Temple and Schur bounds for Mn₄Cu as a four-armed star

Site 1 is Cu²⁺ (s = 1/2); sites 2, 3, 4, 5 are Mn²⁺ (s = 5/2). H = Σ J Sᵢ·Sⱼ over 4 bonds (model values, cm⁻¹):
J = 40 on 1–4
J = 30 on 1–2, 1–3, 1–5
Bound E(S), the lowest energy of total spin S, and find the ground state's spin.

Bounds are rounded outwards (lower ones down, upper ones up), and the squared elements w and the terms of Schur's sum are rounded up. Errors and differences come from the printed numbers.

With S(…) summing spins, H is H₀ = 30 S₁·S(2,3,4,5) plus V = 10 S₁·S₄. If S(2,5), S(2,4,5) and S(2,3,4,5) have spins a, b and c, H₀ has Kambe's levels ε = −15 c(c+1) + 15 S(S+1) − 11.25. Also 10 S₁·S₄ ≥ −10×(1/2)×(5/2 + 1) = −17.5.

By Weyl, a sector's nth level is at least its nth ε − 17.5; ρ is this bound for n = 2. Its first Kambe state has ⟨H⟩ = η ≥ E, where each bond of V adds J × projection factors × the dot product of the groups it joins. V's squared elements w to other states follow from 6j symbols, and only nonzero ones are listed. Temple gives E ≥ η − Σw/(ρ − η) if η < ρ. The Schur complement gives E ≥ L if L < ρ and Σ w/(ε − 17.5 − L) ≤ η − L.

S = 19/2, 4 multiplets: (a, b, c) = (5, 15/2, 10) at ε = −165, (4, 13/2, 9) at 135, (5, 13/2, 9) at 135, (5, 15/2, 9) at 135.
  η = −165 + 10×(1/4)×(−11/2) = −178.75, and ρ = 117.5.
  To (5, 13/2, 9) at 135: w = 10²×7/8 = 87.5
  To (5, 15/2, 9) at 135: w = 10²×7/64 < 10.94
  Temple: E ≥ −178.75 − 98.44/296.25 ≥ −179.083.
  Schur: L = −179.082 works, as 87.5/296.582 + 10.94/296.582 ≤ 0.2951 + 0.0369 = 0.332 ≤ 0.332.

S = 17/2, 9 multiplets: (a, b, c) = (4, 13/2, 9) at ε = −150, (5, 13/2, 9) at −150, (5, 15/2, 9) at −150, (3, 11/2, 8) at 120, …
  η = −150 + 10×(5/18)×(−5) = −1475/9, between −163.8889 and −163.8888. The lowest ε is degenerate, so Weyl's E ≥ −167.5 stands.

Diagonalization certifies −179.0550 ≤ E(19/2) ≤ −179.0549. Errors from that upper end, relative to η − E ≈ −178.75 + 179.0549 = 0.3049, with Schur and Ritz keeping the lowest Kambe states exactly:
  Weyl: ≥ −182.5 (1130%)
  Temple: ≥ −179.083 (9.2%)
  1 state: ≥ −179.082 (8.9%), ≤ −178.75 (100%)
Second-order perturbation theory, −178.75 − 87.5/300 − 10.94/300 ≈ −179.078, is too low by 7.6% of η − E.

For other spins Weyl gives E(15/2) ≥ −152.5 from (3, 11/2, 8), E(13/2) ≥ −137.5 from (2, 9/2, 7), E(11/2) ≥ −122.5 from (1, 7/2, 6), and no less for the rest. So S = 19/2 is lowest, by between −167.5 + 179.0549 = 11.5549 and −163.8888 + 179.055 = 15.1662 cm⁻¹.